Glauber dynamics of the Ising ferromagnet in a field on the square–octagon lattice

Every site of the square–octagon lattice (each site has 2 square bonds and 1 linking bond) has a spin + or −. A configuration's weight has a factor 5/3 per bond with equal spins and 3 per +. At rate 1 each site is redrawn given the rest. Bound the generator's least nonzero decay rate Δ, for all large periodic systems whose sides are multiples of 6 cells.

All bounds and ranges are rounded outwards (lower limits down, upper ones up). The percentage width comes from the printed bounds.

Dobrushin's bound. A one-site difference between two coupled copies heals at rate 1. It spreads to a neighbour no faster than its influence, the total variation by which it changes that neighbour's law. So Δ ≥ 1 − Σ influence. Throughout, outside neighbours are treated as independent, even if shared or adjacent, which only adds cases. A site's law, as one neighbour (the partner) changes, with one row for each value of its odds:
other neighbours | odds +:− without the partner | P(+) if the partner is +, − | influence
square bond:
square +, linking + | 25:3 | 125/134, 5/6 | 20/201
square +, linking − | 3:1 | 5/6, 9/14 | 4/21
square −, linking − | 27:25 | 9/14, 81/206 | 180/721
linking bond:
square ++ | 25:3 | 125/134, 5/6 | 20/201
square +− | 3:1 | 5/6, 9/14 | 4/21
square −− | 27:25 | 9/14, 81/206 | 180/721
Here 1 − (2·180/721 + 1·180/721) gives Δ ≥ 181/721.

Pairs. Minus the generator is a sum H of projectors hₓ = 1 − (conditional average over site x), which commute unless adjacent, so H² ≥ H + Σ{h,h′} over bonds. Also {h,h′} ≥ −c(h + h′), with c the two sites' maximal correlation given the rest. The largest distinct values:
bond | their odds without each other | joint weights | c²
square | 27:25, 27:25 | [[729,405], [405,625]] | 291600²/(1134·1030·1134·1030) = 32400/519841
linking | 27:25, 27:25 | [[729,405], [405,625]] | 291600²/(1134·1030·1134·1030) = 32400/519841
So the largest c on each bond equals the largest influence, and this gains nothing on Dobrushin.

The coefficient of h may depend on the other sites, which h leaves alone. An exact check shows {h,h′} + ah + a′h′ ≥ 0 with these a, listed by the site's odds without its partner, for partner +, −:
square bond: 25:3 → 0.18, 0; 27:25 → 0.41, 0.18; 3:1 → 0.26, 0.06
linking bond: 25:3 → 0.18, 0; 27:25 → 0.41, 0.18; 3:1 → 0.26, 0.06
Over its bonds, a site's a add up to 2·0.18 + 0.18 = 0.54 amid square ++, linking +; 0 + 0.26 + 0.26 = 0.52 amid square +−, linking +; 2·0.26 + 0 = 0.52 amid square ++, linking −; 0.41 + 0.06 + 0.06 = 0.53 amid square +−, linking −; 2·0.06 + 0.41 = 0.53 amid square −−, linking +; 2·0.18 + 0.18 = 0.54 amid square −−, linking −. The largest possible sum is 0.54, so Δ ≥ 0.46.

Clusters. A semidefinite program shares the products in H² among the bonds and the connected sets of k sites, so that each set's Σb{h,h′} + Σah is ≥ 0 for every boundary. Then Δ ≥ 1 − Σa, summed over the sets that contain a site.
k | shapes | boundary cases | Δ ≥ (each a constant) | Δ ≥ (each a depends on the neighbours) | unknowns in the latter | seconds
2 | 2 | 12 | 0.251 | 0.482 | 12 | 0.01
3 | 2 | 42 | 0.301 | 0.544 | 49 | 0.05
4 | 5 | 114 | 0.377 | 0.612 | 112 | 0.7
5 | 6 | 306 | 0.436 | 0.617 | 240 | 12
Without the positive products of non-neighbours, k = 5 gives 0.510.

Upper bound. Δ ≤ ⟨H²⟩/⟨H⟩ for any test function. Take Σεₓuₓ, with u = 1, −1 on +, − and ε of one sign. With dₓ = hₓuₓ, the ratio is 1 + 2Σ_bonds Re(ε*ε′)⟨dd′⟩/Σ_sites |ε|²⟨d²⟩. Each average lies between its extremes over all boundary conditions of a surrounding patch:
patch | ⟨d²⟩ | ⟨dd′⟩ square | ⟨dd′⟩ linking | Δ ≤
6 sites (0.01 s) | 0.33 to 0.504 | −0.0809 to −0.0384 | −0.0965 to −0.0374 | 0.774
10 sites (0.02 s) | 0.339 to 0.393 | −0.0604 to −0.0399 | −0.0572 to −0.0395 | 0.697
14 sites (0.03 s) | 0.341 to 0.371 | −0.0479 to −0.0407 | −0.0478 to −0.0404 | 0.672
20 sites (0.5 s) | 0.343 to 0.353 | −0.0441 to −0.041 | −0.0437 to −0.0407 | 0.653
Per cell, the last is 1 + (−8·0.041 − 4·0.0407)/(4·0.353). So 0.617 ≤ Δ ≤ 0.653, a width of 5.5% of the upper bound.